The 6gφ level of NeH¹⁰⁺ at R = 2 bohr

An electron in ℝ³ has H = −½Δ − 10/r_A − 1/r_B in atomic units, with A and B fixed 2 apart. In ξ = (r_A+r_B)/2 and η = (r_B−r_A)/2, 6gφ has axial angular momentum m = 3, one node in ξ and one node in η. We enclose the 6gφ eigenvalue E.

Bounds are rounded outwards (lower ones down, upper ones up). Gaps and percentages come from the printed numbers, unless stated otherwise.

At R = 0 the level is the 6g state of charge 11, at −121/72. 5fφ and 6gφ never cross, so at large R they end at −2 (n = 5 on A) and −25/18 (n = 6 on A), 6gφ with parabolic numbers n₁ = 1, n₂ = 1.

With E = −(1/2)p², 2r_Ar_B(H−E) splits into
X = −∂(ξ²−1)∂ + 9/(ξ²−1) + p²(ξ²−1) − 22ξ on ξ > 1 and Y = −∂(1−η²)∂ + 9/(1−η²) + p²(1−η²) − 18η on |η| < 1.
Let α be X's second eigenvalue, and β Y's second. Both grow with p, and they cancel at the p of 6gφ. So any p and λ with α ≥ λ ≥ −β prove E ≥ −(1/2)p², and the reverse inequalities prove the reverse.

For a lower bound take p = 1.83 and λ = −21, and put ν = 22/2p = 1100/183 and x = 3.66(ξ−1). Expand in Laguerre functions, f = x^(3/2) e^(−x/2) Σ cₖLₖ⁽³⁾(x), whose squared norms go as the binomials C(k+3,3). X is the diagonal 7.32(k+2) − ν(ν−1) − 22, plus D†D with D = x d/dx + x/2 − 917/183, minus 16.47/(x+7.32). D†D is a sum of squares that link neighbouring k. The last term is −9/4 plus more squares, since f²x/(x+7.32) is the minimum of (f−d)² + xd²/7.32 over a second series d with coefficients dₖ. Dropping the squares that reach k ≥ 4 can only lower X + 21. It leaves a diagonal tail ≥ 10.5 and this form, exact in the proof and rounded here:
−18.73c₀² − 45.64c₁² − 40.90c₂² + 64.59c₃² + (3.511c₀ + 4c₁)² + 4(2.511c₁ + 5c₂)² + 10(1.511c₂ + 6c₃)² + 2.25(c₀ − d₀)² + 9(c₁ − d₁)² + 22.5(c₂ − d₂)² + 45(c₃ − d₃)² + 1.230(d₀ − d₁)² + 6.148(d₁ − d₂)² + 18.44(d₂ − d₃)².
Gaussian elimination, here and below on the exact form, gives the pivots 3.48 (d₀), −5.61 (c₀), 16.1 (d₁), 32.2 (c₁), 44.2 (d₂), 20.4 (c₂), 53.6 (d₃), 62.3 (c₃). Each negative one counts an eigenvalue under λ, and with one negative pivot, α ≥ −21.

On series Σ (2l+1)uₗPₗ⁽³⁾(η) of associated Legendre functions, Y − 21 has the form Σ C(l+3,6)[(2l+1)(l²+l−39)uₗ² + 18(l+4)(uₗ−uₗ₊₁)² + 3.3489(l+4)(l+5)(uₗ−uₗ₊₂)²/(2l+3)]. Dropping the squares that reach l ≥ 8 leaves a tail ≥ 33 and this symmetric 5×5 band matrix:
l | diagonal | to l+1 | to l+2 | pivot
3 | −42.16 | −126 | −20.84 | −42.2
4 | 90.44 | −1008 | −153.4 | 467
5 | 3442 | −4536 | −649.2 | 1537
6 | 23085 | −15120 | – | 7752
7 | 69319 | – | – | 31027
With one negative pivot, β ≥ 21 and E ≥ −(1/2)(1.83)² ≥ −1.675.

For an upper bound keep every square, but set the coefficients with k ≥ 4 or l ≥ 8 to zero, which can only raise α and β. At p = 1.81, λ = −21.5 and ν = 1100/181, X + 21.5 gives
−19.13c₀² − 47.55c₁² − 46.47c₂² + 51.86c₃² + (3.577c₀ + 4c₁)² + 4(2.577c₁ + 5c₂)² + 10(1.577c₂ + 6c₃)² + 20(0.5773c₃)² + 2.25(c₀ − d₀)² + 9(c₁ − d₁)² + 22.5(c₂ − d₂)² + 45(c₃ − d₃)² + 1.243(d₀ − d₁)² + 6.215(d₁ − d₂)² + 18.65(d₂ − d₃)² + 43.51d₃²,
with pivots 3.49 (d₀), −5.53 (c₀), 16.1 (d₁), 33.5 (c₁), 44.4 (d₂), 15.8 (c₂), 96.5 (d₃), −104 (c₃), so α < −21.5. Y − 21.5 gives Σ C(l+3,6)[(2l+1)(l²+l−39.5)uₗ² + 18(l+4)(uₗ−uₗ₊₁)² + 3.2761(l+4)(l+5)(uₗ−uₗ₊₂)²/(2l+3)]:
l | diagonal | to l+1 | to l+2 | pivot
3 | −46.12 | −126 | −20.38 | −46.1
4 | 55.60 | −1008 | −150.1 | 400
5 | 3273 | −4536 | −635.1 | 1015
6 | 24554 | −15120 | – | 895
7 | 114652 | – | – | −255367
With 2 negative pivots, β < 21.5 and E < −1.638.

Keeping N Laguerre and L Legendre terms, and tuning p, gives these bounds on E. The spreads are the distances between the two bounds on α, and on β, at the true p.
N | L | α spread | β spread | lower | upper | gap/(−E) | time
0 | 0 | – | – | −3.95 | none | – | 6 ms
3 | 3 | 0.9 | 7 | −1.98 | −1.57 | 25% | 9 ms
4 | 5 | 0.009 | 0.2 | −1.658 | −1.647 | 0.67% | 9 ms
4 | 7 | 0.009 | 0.0004 | −1.64799 | −1.64751 | 0.029% | 9 ms
5 | 7 | 3×10⁻⁵ | 0.0004 | −1.647798 | −1.647778 | 0.0012% | 9 ms
5 | 9 | 3×10⁻⁵ | 2×10⁻⁷ | −1.6477801 | −1.6477785 | 9.7×10⁻⁵% | 10 ms
6 | 9 | 7×10⁻⁷ | 2×10⁻⁷ | −1.647779442 | −1.647779399 | 2.6×10⁻⁶% | 8 ms
The first row, with no squares, solves 12p + 11/p − 121/p² = 22.25. With long cuts but one whole group of squares omitted, the bound is −2.80 without 18(1−η) (70% too low), −2.11 without D†D (28% too low), −1.79 without p²(1−η²) (8.6% too low) and −1.695 without the differences of the dₖ (2.9% too low).

Uncertified, the eigenfunctions of X and Y for 6gφ have ⟨ξ⟩ = 2.957, ⟨ξ²⟩ = 10.70, ⟨η⟩ = 0.145 and ⟨η²⟩ = 0.226. So ⟨1/r_A⟩ = (2.957 + 0.145)/(10.70 − 0.226) = 0.296, ⟨1/r_B⟩ = (2.957 − 0.145)/(10.70 − 0.226) = 0.268. Their unrounded values give ⟨−½Δ⟩ = 1.58 and, by the virial theorem, dE/dR = 0.033.

Changing B's charge at R = 2, cuts that reach a gap of 0.01% before rounding give:
Z_B | p | N | L | E
0 | 1.7 | 5 | 7 | [−1.3890, −1.3888]
0.25 | 1.7 | 5 | 7 | [−1.4519, −1.4517]
0.5 | 1.7 | 5 | 7 | [−1.5160, −1.5159]
0.75 | 1.8 | 5 | 7 | [−1.5813, −1.5812]
1 | 1.8 | 5 | 7 | [−1.6478, −1.6477]
1.25 | 1.9 | 5 | 7 | [−1.7156, −1.7155]
1.5 | 1.9 | 5 | 7 | [−1.7845, −1.7844]